CN¹²⁺ at a bond length of 0.2: a two-sided bound from Temple's inequality, and the terms that raise the lower bound

An electron moves around two fixed nuclei on the z axis: A, of charge 7, at z = −0.1, and B, of charge 6, at z = 0.1. Its distances are a from A and b from B. E is the ground-state energy. In atomic units, without the constant Coulomb energy between A and B,
  H = −∇²/2 + V, with V = −7/a − 6/b.
The task is to bound E from both sides, without a basis set. Proved bounds are rounded outwards at each step, starting from unrounded values. The window and the final percentages come from the printed energies, and a number after “at most” is rounded up.

Use the prolate spheroidal coordinates λ = 5(a + b) and μ = 5(a − b), and let p = λ² − μ², so that λ ≥ 1, −1 ≤ μ ≤ 1 and V = 10μ/p − 130λ/p. The lowest state is unique and has no nodes, so it is a function of λ and μ. With Δ = ∇²,
  |∇λ|² = 100(λ² − 1)/p, |∇μ|² = 100(1 − μ²)/p, ∇λ·∇μ = 0, Δλ = 200λ/p, Δμ = −200μ/p.

Let E₁ be the next level among states of this form, or the start of their continuum if there is none. On these states (H − E)(H − E₁) ≥ 0, as no level lies between. For a trial state with mean ⟨H⟩ < E₁ and variance σ² = ⟨H²⟩ − ⟨H⟩², that gives
  ⟨H⟩ − σ²/(E₁ − ⟨H⟩) ≤ E ≤ ⟨H⟩ (Temple's inequality).
E₁ may be replaced by a proved lower bound that is still above ⟨H⟩, but not by a variational estimate, which is too high. So first bound E₁ from below.

Give the nuclei shares κ₁ and κ₂ of the kinetic energy, with κ₁ + κ₂ = 1. The two parts are hydrogen-like, with levels −49/(2κ₁n²) and −18/(κ₂n²) for n ≥ 1. At the best split, these add up to −(7/n₁ + 6/n₂)²/2. By Weyl's inequality, n₁ = n₂ = 1 bounds the lowest level, and n₁ = 2, n₂ = 1 the second. This proves E₁ ≥ −45.125.

That argument ignores how much the two nuclei's lowest orbitals overlap. The Birman–Schwinger principle uses it. Let T = (k² − ∇²)/2. The eigenvalues of T⁻¹(1/a) are 1/(kn) for n ≥ 1, and the largest belongs to the Sturmian exp(−ka). So in the inner product ⟨f|T|g⟩,
  kT⁻¹(7/a + 6/b) ≤ 13/2 + (7Π₁ + 6Π₂)/2,
where Π₁ and Π₂ project on the two nuclei's Sturmians. Their overlap is O = (1 + w) exp(−w), with w = 0.2k, so the second largest eigenvalue of 7Π₁ + 6Π₂ is Λ = 6.5 − √(0.25 + 42O²). At most one level lies below −k²/2 if 13/2 + Λ/2 ≤ k. Iterate, working from unrounded values and rounding k up:
  k | O | Λ | 13/2 + Λ/2
  9.5 | 0.4337 | 3.6449 | 8.3224
  8.33 | 0.5039 | 3.1964 | 8.0982
  8.1 | 0.5185 | 3.1028 | 8.0514
  8.06 | 0.5211 | 3.0863 | 8.0432
  8.05 | 0.5217 | 3.0822 | 8.0411
The condition holds at k = 8.05, which proves E₁ ≥ −32.5.

The better of these is E₁ ≥ −32.5. Now take ψ = P exp(−S). For any function g,
  H(g exp(−S)) = (Wg + ∇S·∇g − Δg/2) exp(−S), with W = V + ΔS/2 − |∇S|²/2.
The variance is the mean square of Hψ/ψ − ⟨H⟩, the deviation of the local energy. Each round shows how much of it lies in a few regions, but chooses its term by scanning a fixed list of 17 terms for P and 3 for S, with S limited to three terms in all. A constant in a denominator is tried at two values, and the better is used. Terms are ranked by the lower bound that they give. The best term, one of the next four, the one with the lowest ⟨H⟩ and a few drawn at random are shortlisted and optimized more thoroughly, and the best of them is kept. A large variational calculation, which is no part of the proof, is done first to set the regions and the constants, to measure gains and to judge when to stop.
The tables below are only computed. Those of the shortlists use unrounded values, and leave out near-ties with the best. For each state that is kept, P is optimized again after S is rounded, and ⟨H⟩ and σ² are enclosed by quadrature with rigorous error bounds.

Start with S = λ + 0.2μ and P = 1. The local energy is
  W = −50(λ² − 1)/p − 2(1 − μ²)/p − 30λ/p − 10μ/p,
so its mean and variance follow from those of its terms, which are shown rounded:
  term | mean | covariances with the terms so far
  (λ² − 1)/p | 0.69455 | 0.06036
  (1 − μ²)/p | 0.30545 | −0.06036, 0.06036
  λ/p | 0.69455 | −0.0542, 0.0542, 0.1816
  μ/p | −0.06109 | 0.0027, −0.0027, −0.0506, 0.1972
Then ⟨H⟩ ≈ −55.564 and σ² ≤ 139. Temple's correction is at most 139/23.0 ≤ 6.05, which proves −61.62 ≤ E ≤ −55.56.

Round 1. Of five regions, which may overlap, those with the most variance are:
  region | probability | share of σ² | mean deviation there
  a < 0.08 | 11% | 27% | −3
  b < 0.08 | 7% | 48% | −15
  μ > 0.8 | 5% | 46% | −21
With S = αλ + βμ, some shortlisted terms for P have these values of ∇S·∇g − Δg/2:
  g = μ: (100β(1 − μ²) + 100μ)/p
  g = μ⁵: (500(3μ⁵ − 2μ³) + 500β(μ⁴ − μ⁶))/p
  g = μ²: (100(3μ² − 1) + 200β(μ − μ³))/p
  g = 1/λ²: (300/λ⁴ + 200α/λ³ − 100/λ² − 200α/λ)/p
  g = μ⁴: (200(5μ⁴ − 3μ²) + 400β(μ³ − μ⁵))/p
With all the parameters optimized again for each shortlisted term:
  term | its coefficient | ⟨H⟩ | σ² | lower bound
  μ in P | no gain (meaning under about 1% of what is left to gain)
  μ⁵ in P | no gain
  μ² in P | 0.20 | −56.0195 | 2.41 | −56.122
  1/λ² in P | 0.050 | −55.4992 | 134 | −61.34
  μ⁴ in P | 0.11 | −55.8910 | 44.1 | −57.78
Keep μ² in P. Rounded, S = 0.96λ + 0.11μ and P = 1 + 0.2μ².
Then ⟨H⟩ ≈ −56.0208 and σ² ≤ 2.43. Temple's correction is at most 2.43/23.5 ≤ 0.104, which proves −56.125 ≤ E ≤ −56.020.

Round 2. Of five regions, which may overlap, those with the most variance are:
  region | probability | share of σ² | mean deviation there
  b < 0.08 | 8% | 24% | 0.2
  λ > 3.16 | 10% | 35% | 2.8
  μ > 0.8 | 8% | 19% | −0.7
With S = αλ + βμ, some shortlisted terms for P have these values of ∇S·∇g − Δg/2:
  g = 1/(1 + λ): (100α(1 − λ²)/(1 + λ)² + 100λ/(1 + λ)² + 100(1 − λ²)/(1 + λ)³)/p
  g = μ⁶: (300(7μ⁶ − 5μ⁴) + 600β(μ⁵ − μ⁷))/p
  g = λ²: (100(1 − 3λ²) + 200α(λ³ − λ))/p
With all the parameters optimized again for each shortlisted term:
  term | its coefficient | ⟨H⟩ | σ² | lower bound
  1/(1 + λ) in P | −0.27 | −56.04745 | 0.566 | −56.0715
  μ⁶ in P | 0.0048 | −56.01815 | 2.28 | −56.1152
  λ² in P | −0.011 | −56.04425 | 0.914 | −56.0831
Keep 1/(1 + λ) in P. Rounded, S = 1.01λ + 0.11μ and P = 1 + 0.18μ² − 0.27/(1 + λ).
Then ⟨H⟩ ≈ −56.04775 and σ² ≤ 0.565. Temple's correction is at most 0.565/23.5 ≤ 0.0241, which proves −56.0719 ≤ E ≤ −56.0477.

Round 3. Of five regions, which may overlap, those with the most variance are:
  region | probability | share of σ² | mean deviation there
  a < 0.08 | 11% | 11% | −0.12
  b < 0.08 | 8% | 49% | 0.7
  μ > 0.8 | 8% | 27% | −0.6
With S = αλ + βμ, some shortlisted terms for P have these values of ∇S·∇g − Δg/2:
  g = λ: (100α(λ² − 1) − 100λ)/p
  g = λμ²: (100λ(2μ² − 1) + 200βλ(μ − μ³) + 100αμ²(λ² − 1))/p
  g = λμ⁴: (300λ(3μ⁴ − 2μ²) + 400βλ(μ³ − μ⁵) + 100αμ⁴(λ² − 1))/p
With all the parameters optimized again for each shortlisted term:
  term | its coefficient | ⟨H⟩ | σ² | lower bound
  λ in P | −0.033 | −56.04811 | 0.527 | −56.0705
  μ⁴ in S | −0.0074 | −56.04735 | 0.333 | −56.0615
  μ³ in S | −0.0060 | −56.04865 | 0.409 | −56.0660
  λμ² in P | 0.0052 | −56.04790 | 0.538 | −56.0707
  λμ⁴ in P | 0.0077 | −56.04802 | 0.285 | −56.0601
  μ in P | −0.035 | −56.04847 | 0.406 | −56.0657
Keep λμ⁴ in P, although μ³ in S gives a lower ⟨H⟩. Rounded, S = 1.013λ + 0.108μ and P = 1 + 0.17μ² − 0.27/(1 + λ) + 0.008λμ⁴.
Then ⟨H⟩ ≈ −56.04801 and σ² ≤ 0.290. Temple's correction is at most 0.290/23.5 ≤ 0.0124, which proves −56.0605 ≤ E ≤ −56.0480.

Round 4. Of five regions, which may overlap, those with the most variance are:
  region | probability | share of σ² | mean deviation there
  a < 0.08 | 11% | 21% | −0.40
  b < 0.08 | 8% | 33% | 0.7
  λ > 3.16 | 9% | 11% | 0.49
With S = αλ + βμ, some shortlisted terms for P have these values of ∇S·∇g − Δg/2:
  g = 1/(5 + λ): (100α(1 − λ²)/(5 + λ)² + 100λ/(5 + λ)² + 100(1 − λ²)/(5 + λ)³)/p
  g = μ³: (300(2μ³ − μ) + 300β(μ² − μ⁴))/p
With all the parameters optimized again for each shortlisted term:
  term | its coefficient | ⟨H⟩ | σ² | lower bound
  μ⁴ in S | −0.0017 | −56.047958 | 0.284 | −56.06000
  1/λ² in P | 0.0074 | −56.048391 | 0.260 | −56.05943
  1/(5 + λ) in P | −0.93 | −56.048276 | 0.270 | −56.05975
  μ in P | −0.038 | −56.049172 | 0.0837 | −56.05273
  μ³ in P | 0.0082 | −56.049364 | 0.0756 | −56.05257
  λ in P | no gain
Keep μ³ in P. Rounded, S = 1.013λ + 0.122μ and P = 1 + 0.17μ² − 0.274/(1 + λ) + 0.008λμ⁴ + 0.008μ³.
Then ⟨H⟩ ≈ −56.049345 and σ² ≤ 0.0773. Temple's correction is at most 0.0773/23.5 ≤ 0.00329, which proves −56.05264 ≤ E ≤ −56.04934.

Round 5. Of five regions, which may overlap, those with the most variance are:
  region | probability | share of σ² | mean deviation there
  λ > 3.16 | 9% | 43% | 0.51
  μ < −0.9 | 6% | 12% | 0.20
  μ > 0.8 | 8% | 14% | 0.01
With S = αλ + βμ, some shortlisted terms for P have these values of ∇S·∇g − Δg/2:
  g = λ³: (300(λ − 2λ³) + 300α(λ⁴ − λ²))/p
With all the parameters optimized again for each shortlisted term:
  term | its coefficient | ⟨H⟩ | σ² | lower bound
  1/λ² in P | 0.0077 | −56.049800 | 0.0481 | −56.05184
  μ⁴ in S | −0.0021 | −56.049327 | 0.0723 | −56.05240
  λ³ in P | −0.00040 | −56.049942 | 0.0409 | −56.05168
  μ² in S | −0.25 | −56.049410 | 0.0575 | −56.05185
Keep λ³ in P. Rounded, S = 1.006λ + 0.122μ and P = 1 + 0.172μ² − 0.25/(1 + λ) + 0.008λμ⁴ + 0.0084μ³ − 0.0004λ³.
Then ⟨H⟩ ≈ −56.049959 and σ² ≤ 0.0411. Temple's correction is at most 0.0411/23.5 ≤ 0.00175, which proves −56.05171 ≤ E ≤ −56.04995.

Round 6. Of five regions, which may overlap, those with the most variance are:
  region | probability | share of σ² | mean deviation there
  λ > 3.16 | 8% | 24% | 0.08
  μ < −0.9 | 6% | 17% | 0.19
  μ > 0.8 | 8% | 16% | 0.06
With S = αλ + βμ, some shortlisted terms for P have these values of ∇S·∇g − Δg/2:
  g = λ²μ²: (100(μ² − λ²) + 200α(λ³μ² − λμ²) + 200β(λ²μ − λ²μ³))/p
With all the parameters optimized again for each shortlisted term:
  term | its coefficient | ⟨H⟩ | σ² | lower bound
  μ⁶ in P | 0.0015 | −56.049971 | 0.0340 | −56.05141
  μ² in S | −0.26 | −56.050045 | 0.0196 | −56.05088
  μ³ in S | −0.0030 | −56.049941 | 0.0403 | −56.05165
  λ²μ² in P | −0.00043 | −56.049973 | 0.0392 | −56.05164
  1/(5 + λ) in P | −0.50 | −56.049986 | 0.0379 | −56.05160
Keep μ² in S. Rounded, S = 1.003λ + 0.121μ − 0.26μ² and P = 1 − 0.0605μ² − 0.228/(1 + λ) − 0.0026λμ⁴ + 0.0058μ³ − 0.00038λ³.
Then ⟨H⟩ ≈ −56.0500549 and σ² ≤ 0.0198. Temple's correction is at most 0.0198/23.5 ≤ 8.43×10⁻⁴, which proves −56.050898 ≤ E ≤ −56.050054.

Round 7. Of five regions, which may overlap, those with the most variance are:
  region | probability | share of σ² | mean deviation there
  a < 0.08 | 11% | 23% | 0.04
  λ > 3.16 | 8% | 32% | 0.08
  μ < −0.9 | 6% | 17% | −0.05
With S = αλ + βμ + γμ², some shortlisted terms for P have these values of ∇S·∇g − Δg/2:
  g = μ⁴: (200(5μ⁴ − 3μ²) + 400β(μ³ − μ⁵) + 800γ(μ⁴ − μ⁶))/p
  g = 1/(5 + λ): (100α(1 − λ²)/(5 + λ)² + 100λ/(5 + λ)² + 100(1 − λ²)/(5 + λ)³)/p
  g = 1/λ: (100/λ³ + 100α/λ² − 100α)/p
  g = λ²: (100(1 − 3λ²) + 200α(λ³ − λ))/p
  g = λμ²: (100λ(2μ² − 1) + 200βλ(μ − μ³) + 400γλ(μ² − μ⁴) + 100αμ²(λ² − 1))/p
With all the parameters optimized again for each shortlisted term:
  term | its coefficient | ⟨H⟩ | σ² | lower bound
  μ⁴ in P | −0.0060 | −56.0500738 | 0.0122 | −56.050591
  1/(5 + λ) in P | −1.9 | −56.0501587 | 0.00825 | −56.050509
  1/λ in P | 0.024 | −56.0501469 | 0.00935 | −56.050544
  λ² in P | −0.010 | −56.0501303 | 0.00614 | −56.050391
  λμ² in P | 0.0052 | −56.0500494 | 0.0134 | −56.050620
Keep λ² in P, although 1/(5 + λ) in P gives a lower ⟨H⟩. Rounded, S = 0.968λ + 0.1216μ − 0.066μ² and P = 1 + 0.115μ² − 0.18/(1 + λ) + 0.0004λμ⁴ + 0.0079μ³ + 0.0007λ³ − 0.0101λ².
Then ⟨H⟩ ≈ −56.0501312 and σ² ≤ 0.00615. Temple's correction is at most 0.00615/23.5 ≤ 2.62×10⁻⁴, which proves −56.050394 ≤ E ≤ −56.050131.
Only seven rounds were planned, so stop here.

The window is 2.6×10⁻⁴ wide, at most 4.7×10⁻⁶ of the binding energy below the continuum at 0. The large variational calculation gives E ≈ −56.050185 and E₁ ≤ −25 (computed). So 79% of the window lies below E, and a better bound on E₁ could cut Temple's correction by at most 25%.